Casimir bounds for a Heisenberg magnet on a graph of five sites and seven bonds

Site i has spin sᵢ and spin vector Sᵢ (ħ = 1). Enclose the lowest eigenvalue E₀ of
  (a) H = S₁·S₂ + S₁·S₃ + S₁·S₄ + S₂·S₅ + S₃·S₄ + S₃·S₅ + S₄·S₅, with spin 1 on sites 1, 2 and 5; 1/2 on sites 3 and 4
  (b) H = S₁·S₂ + S₁·S₃ + S₁·S₄ + S₂·S₅ + S₃·S₄ + S₃·S₅ + S₄·S₅, with all spins 1/2
  (c) H = 2S₁·S₂ + 2S₁·S₃ + 2S₁·S₄ + S₂·S₅ + S₃·S₄ + S₃·S₅ + 2S₄·S₅, with all spins 1/2

(a) Giving each term its own lowest eigenvalue, E₀ ≥ −35/4. Larger blocks can do better, and the addition of angular momenta solves some of them.

If the spins of two groups of sites add up to p ≥ q, the scalar product of their spin vectors is at least −q(p + 1). Allowing stars (a site with some of its neighbours), write H as the sum of the left sides in
  (1/2)S₁·(S₂ + S₃ + S₄) ≥ −(1/2)·1·3 = −3/2
  (1/2)S₂·(S₁ + S₅) ≥ −3/2
  (1/2)S₃·(S₁ + S₄ + S₅) ≥ −(1/2)·(1/2)·(7/2) = −7/8
  (1/2)S₄·(S₁ + S₃ + S₅) ≥ −7/8
  (1/2)S₅·(S₂ + S₃ + S₄) ≥ −3/2
The shared terms add up: 1/2 + 1/2 = 1 for S₁·S₂, S₁·S₃, S₁·S₄, S₂·S₅, S₃·S₄, S₃·S₅, S₄·S₅. So E₀ ≥ −25/4 = −6.25. Allowing fully connected groups gains nothing. Allowing bipartite blocks (two groups with every bond between them) gains nothing.

For an upper bound, take the state with
  S₂ + S₃ + S₄ (spin 2) and S₁ + S₅ (spin 2) coupled to spin 0, with scalar product −6
In a group of sites at its largest spin p, Sᵢ acts as sᵢ/p times the group's spin, and an inner bond gives sᵢsⱼ. This gives ⟨H⟩ = −3/2 − 3/4 − 3/4 − 3/2 + 1/4 − 3/4 − 3/4 = −23/4 = −5.75.

Hence −6.25 ≤ E₀ ≤ −5.75, a gap of 8.7% of the trial energy's depth below the spectrum's mean (at 0). Numerically (uncertified) E₀ ≈ −5.7500, so the lower bound has all of the slack.

(b) Term by term, E₀ ≥ −21/4.

Allowing stars, write H as the sum of the left sides in
  (1/2)S₁·(S₂ + S₃ + S₄) ≥ −(1/2)·(1/2)·(5/2) = −5/8
  (1/2)S₂·(S₁ + S₅) ≥ −(1/2)·(1/2)·2 = −1/2
  (1/2)S₃·(S₁ + S₄ + S₅) ≥ −5/8
  (1/2)S₄·(S₁ + S₃ + S₅) ≥ −5/8
  (1/2)S₅·(S₂ + S₃ + S₄) ≥ −5/8
Here 1/2 + 1/2 = 1 for S₁·S₂, S₁·S₃, S₁·S₄, S₂·S₅, S₃·S₄, S₃·S₅, S₄·S₅. So E₀ ≥ −3.

Over all pairs of a group with total spin S, Σ Sᵢ·Sⱼ = [S(S+1) − Σ sᵢ(sᵢ+1)]/2. Allowing fully connected groups, write H as the sum of the left sides in
  (1/2)S₁·(S₂ + S₃ + S₄) ≥ −5/8
  (1/2)S₂·(S₁ + S₅) ≥ −1/2
  (1/2)S₅·(S₂ + S₃ + S₄) ≥ −5/8
  (1/2)[S₁·S₃ + S₁·S₄ + S₃·S₄] ≥ (1/2)(3/4 − 3·(3/4))/2 = −3/8
  (1/2)[S₃·S₄ + S₃·S₅ + S₄·S₅] ≥ −3/8
Here 1/2 + 1/2 = 1 for S₁·S₂, S₁·S₃, S₁·S₄, S₂·S₅, S₃·S₅, S₄·S₅, S₃·S₄. So E₀ ≥ −5/2 = −2.5. Allowing bipartite blocks gains nothing.

For an upper bound, take the state with
  S₂ + S₃ + S₄ (spin 3/2) and S₁ + S₅ (spin 1) coupled to spin 1/2 up, with scalar product −5/2 and ⟨S₁ᶻ⟩ = ⟨S₅ᶻ⟩ = −1/6, ⟨S₂ᶻ⟩ = ⟨S₃ᶻ⟩ = ⟨S₄ᶻ⟩ = 5/18
The moments follow from a rule: if spins p and q are coupled to total spin S with Sᶻ = S, the first has the mean z component [S(S+1) + p(p+1) − q(q+1)]/(2S + 2). This gives ⟨H⟩ = −5/12 − 5/12 − 5/12 − 5/12 + 1/4 − 5/12 − 5/12 = −9/4 = −2.25.

Hence −2.5 ≤ E₀ ≤ −2.25, a gap of 11% of the trial energy's depth below the spectrum's mean (at 0). Numerically E₀ ≈ −2.2500, so the lower bound has all of the slack.

(c) Term by term, E₀ ≥ −33/4.

Allowing stars, write H as the sum of the left sides in
  2S₁·(S₂ + S₃ + S₄) ≥ −2·(1/2)·(5/2) = −5/2
  S₄·(S₃ + S₅) ≥ −(1/2)·2 = −1
  S₅·(S₂ + S₃ + S₄) ≥ −(1/2)·(5/2) = −5/4
Here 1 + 1 = 2 for S₄·S₅. So E₀ ≥ −19/4 = −4.75.

Allowing fully connected groups, write H as the sum of the left sides in
  2S₁·(S₂ + S₃ + S₄) ≥ −5/2
  S₅·(S₂ + S₄) ≥ −1
  S₃·S₄ + S₃·S₅ + S₄·S₅ ≥ (3/4 − 3·(3/4))/2 = −3/4
Here 1 + 1 = 2 for S₄·S₅. So E₀ ≥ −17/4 = −4.25. Allowing bipartite blocks gains nothing.

For an upper bound, take 3a + 2b + 2c, where a = (1,3)(4,5), b = (1,2)(3,5), c = (1,4)(2,5) are products of singlets (↑↓ − ↓↑)/√2, with the free spin up. Between two of them, Sᵢ·Sⱼ is −3/4 or 3/4 times the overlap if their bonds link i to j in an odd or even number of steps, and otherwise 0. So
  ⟨a|H|a⟩ = (3/4)(−2 − 2) = −3
  ⟨a|b⟩ = 1/4, ⟨a|H|b⟩ = (3/16)(−2 − 2 − 2 − 1 + 1 − 1 − 2) = −27/16
  ⟨a|c⟩ = 1/4, ⟨a|H|c⟩ = (3/16)(−2 − 2 − 2 − 1 + 1 − 1 − 2) = −27/16
  ⟨b|H|b⟩ = (3/4)(−2 − 1) = −9/4
  ⟨b|c⟩ = 1/4, ⟨b|H|c⟩ = (3/16)(−2 − 2 − 2 − 1 + 1 − 1 − 2) = −27/16
  ⟨c|H|c⟩ = (3/4)(−2 − 1) = −9/4
and ⟨H⟩ = [9·(−3) + 12·(−27/16) + 12·(−27/16) + 4·(−9/4) + 8·(−27/16) + 4·(−9/4)]/[9 + 12·(1/4) + 12·(1/4) + 4 + 8·(1/4) + 4] = −3.96.

Hence −4.25 ≤ E₀ ≤ −3.96, a gap of 7.3% of the trial energy's depth below the spectrum's mean (at 0). Numerically E₀ ≈ −4.0112, so the lower bound has 82% of the slack.